Casimir bounds for spins 1/2 on a triply bridged pair of tetrahedra

All 8 sites have spin s = 1/2. H = Σ J Sᵢ·Sⱼ over 15 bonds:
J = 2 on 1–2, 1–3, 1–4, 2–3, 2–4, 3–4, 5–6, 5–7, 5–8, 6–7, 6–8, 7–8
J = 1 on 2–7, 3–6, 4–5
Bound E₀, the lowest of its 256 energies, by splitting H into solvable pieces.

Bounds are rounded outwards (lower ones down, upper ones up). Gaps, the slack and its shares come from the printed numbers.

If H is a sum of pieces, E₀ is at least the sum of their lowest eigenvalues. S(A) sums the spins on the sites A, so S(A)² = Σ s(s+1) + 2Σ Sᵢ·Sⱼ. Two such spins of sizes a and b, coupled to c (written a ⊗ b → c), have S(A)·S(B) = [c(c+1) − a(a+1) − b(b+1)]/2. Images are under the 12 symmetries generated by (3 4)(5 6), (2 3)(6 7) and (1 8)(2 5)(3 6)(4 7).

Minimizing each bond, E₀ ≥ −12×2×(1/2)×(1/2 + 1) − 3×(1/2)×(1/2 + 1) = −20.25. That would need S₂·S(1,3,4,7) = −4×0.75 = −3, below its minimum −1.5.

A star is a site with some of its neighbours. A linear program shares the couplings among stars:
  0.5 S₂·S(1,3,4,7) ≥ −0.5×(1/2)×(2 + 1) = −0.75 [6 images]
  S₁·S(2,3,4) ≥ −(1/2)×(3/2 + 1) = −1.25; likewise S₈·S(5,6,7)
  0.5 S₂·S(1,3,4) ≥ −0.5×(1/2)×(3/2 + 1) = −0.625; likewise S₃·S(1,2,4), S₄·S(1,2,3), S₅·S(6,7,8), S₆·S(5,7,8) and S₇·S(5,6,8)
Pairs in several pieces get their full J: 1 + 2×0.5 = 2 on 1–2; 4×0.5 = 2 on 2–3; 2×0.5 = 1 on 2–7 (and pairs equivalent by symmetry). So E₀ ≥ −6×0.75 − 2×1.25 − 6×0.625 = −10.75. No weights do better: ⟨Sᵢ·Sⱼ⟩ = −5/12 on 1–2, 1–3, 1–4, 2–3, 2–4, 3–4, 5–6, 5–7, 5–8, 6–7, 6–8, 7–8; −0.25 on 2–7, 3–6, 4–5 obeys all such inequalities at this energy. But it makes S(1,2,3,4)² = 3 + 2×(−6×5/12) = −2, below its minimum 0.

Adding triangles and tetrahedra:
  0.75 S(1,2,3,4)² ≥ 0; likewise S(5,6,7,8)²
  0.25 S₂·S(1,3,7) ≥ −0.25×(1/2)×(3/2 + 1) = −0.3125 [12 images]
Pairs in several pieces get their full J: 1.5 + 2×0.25 = 2 on 1–2, 2–3; 4×0.25 = 1 on 2–7 (and pairs equivalent by symmetry). Subtract the squares' s(s+1) terms, 6×0.75 = 4.5. So E₀ ≥ −12×0.3125 − 4.5 = −8.25. Bicliques such as S(1,2)·S(3,4) gain nothing.

S(A)², S(B)² and S(A)·S(B) commute, so mixed pieces are solvable too, bonded or not:
  0.5 S₂·S(1,3,4,7) + 0.1 S(1,3,4,7)² is least at 1/2 ⊗ 1 → 1/2: 0.5×(−1) + 0.1×2 = −0.3 [6 images]
  0.1 S₁·S(2,3,4) + 0.15 S(2,3,4)² is least at 1/2 ⊗ 1/2 → 0: 0.1×(−0.75) + 0.15×0.75 = 0.0375 [2 images]
  −0.2 S₂·S(5,6,8) + 0.25 S(5,6,8)² is least at 1/2 ⊗ 1/2 → 1: −0.2×0.25 + 0.25×0.75 = 0.1375 [6 images]
Pairs in several pieces get their full J: 3×0.5 + 2×0.2 + 0.1 = 2 on 1–2; 0.2 − 0.2 = 0 on 1–5; 3×0.5 + 0.3 + 0.2 = 2 on 2–3; 2×0.2 − 2×0.2 = 0 on 2–5; 2×0.5 = 1 on 2–7 (and pairs equivalent by symmetry). Subtract the squares' s(s+1) terms, 7.8×0.75 = 5.85. So E₀ ≥ −6×0.3 + 2×0.0375 + 6×0.1375 − 5.85 = −6.75.

Any state's mean energy bounds E₀ from above. A collinear state with 2, 3, 5, 8 down frustrates 1–4, 2–3, 5–8, 6–7 and gives −8×0.5 − 3×0.25 + 4×0.5 = −2.75. In a coupled state Sᵢ acts as gᵢS(A) (projection theorem), with g = 1 at first. Joining A to B adds the energy K times the product S(A)·S(B), where K = Σ J gᵢgⱼ over the bonds between them:
  S₁ with S₃, 1/2 ⊗ 1/2 → 0: product (0 − 0.75 − 0.75)/2 = −0.75, K = 2, energy −1.5.
  S₅ with S₈, 1/2 ⊗ 1/2 → 0: product (0 − 0.75 − 0.75)/2 = −0.75, K = 2, energy −1.5.
  S₆ with S₇, 1/2 ⊗ 1/2 → 0: product (0 − 0.75 − 0.75)/2 = −0.75, K = 2, energy −1.5.
  S₂ with S₄, 1/2 ⊗ 1/2 → 0: product (0 − 0.75 − 0.75)/2 = −0.75, K = 2, energy −1.5.
So E₀ ≤ −4×1.5 = −6, with S = 0.

method | certified E₀ | relative gap to −6.3774
15 bonds | ≥ −20.2500 | 218%
+ 74 stars | ≥ −10.7500 | 69%
+ 10 triangles and tetrahedra | ≥ −8.2500 | 29%
+ 9 bicliques | ≥ −8.2500 | 29%
14 pieces as above | ≥ −6.7500 | 5.8%
SDP, ⟨O†O⟩ ≥ 0 for O linear in the spins (6 moments, <0.1 s) | ≥ −8.2501 | 29%
SDP, O quadratic (34 moments, <0.1 s) | ≥ −6.4249 | 0.74%
collinear | ≤ −2.7500 | 57%
coupled | ≤ −6.0000 | 5.9%
diagonalization (blocks ≤ 28, <0.1 s) | −6.3775 to −6.3774 | 0

Uncertified ⟨Sᵢ·Sⱼ⟩, averaged over images, in the ground state (coupled state in brackets): −0.245 (−0.250) on 1–2, −0.219 (−0.250) on 2–3, −0.270 (0.000) on 2–7. The last split's slack, −6.3774 + 6.75 = 0.3726, divides among its pieces by how far their means in that state (from unrounded correlations) exceed their minima:
piece | mean | minimum | share with images
−0.2 S₂·S(5,6,8) + 0.25 S(5,6,8)² | 0.1675 | 0.1375 | 48%
0.5 S₂·S(1,3,4,7) + 0.1 S(1,3,4,7)² | −0.2777 | −0.3 | 36%
0.1 S₁·S(2,3,4) + 0.15 S(2,3,4)² | 0.067 | 0.0375 | 16%

Diagonalization finds S = 0 for the ground state. It puts other total spins, led by 1, above −4.9257, so at least 1.4517 higher.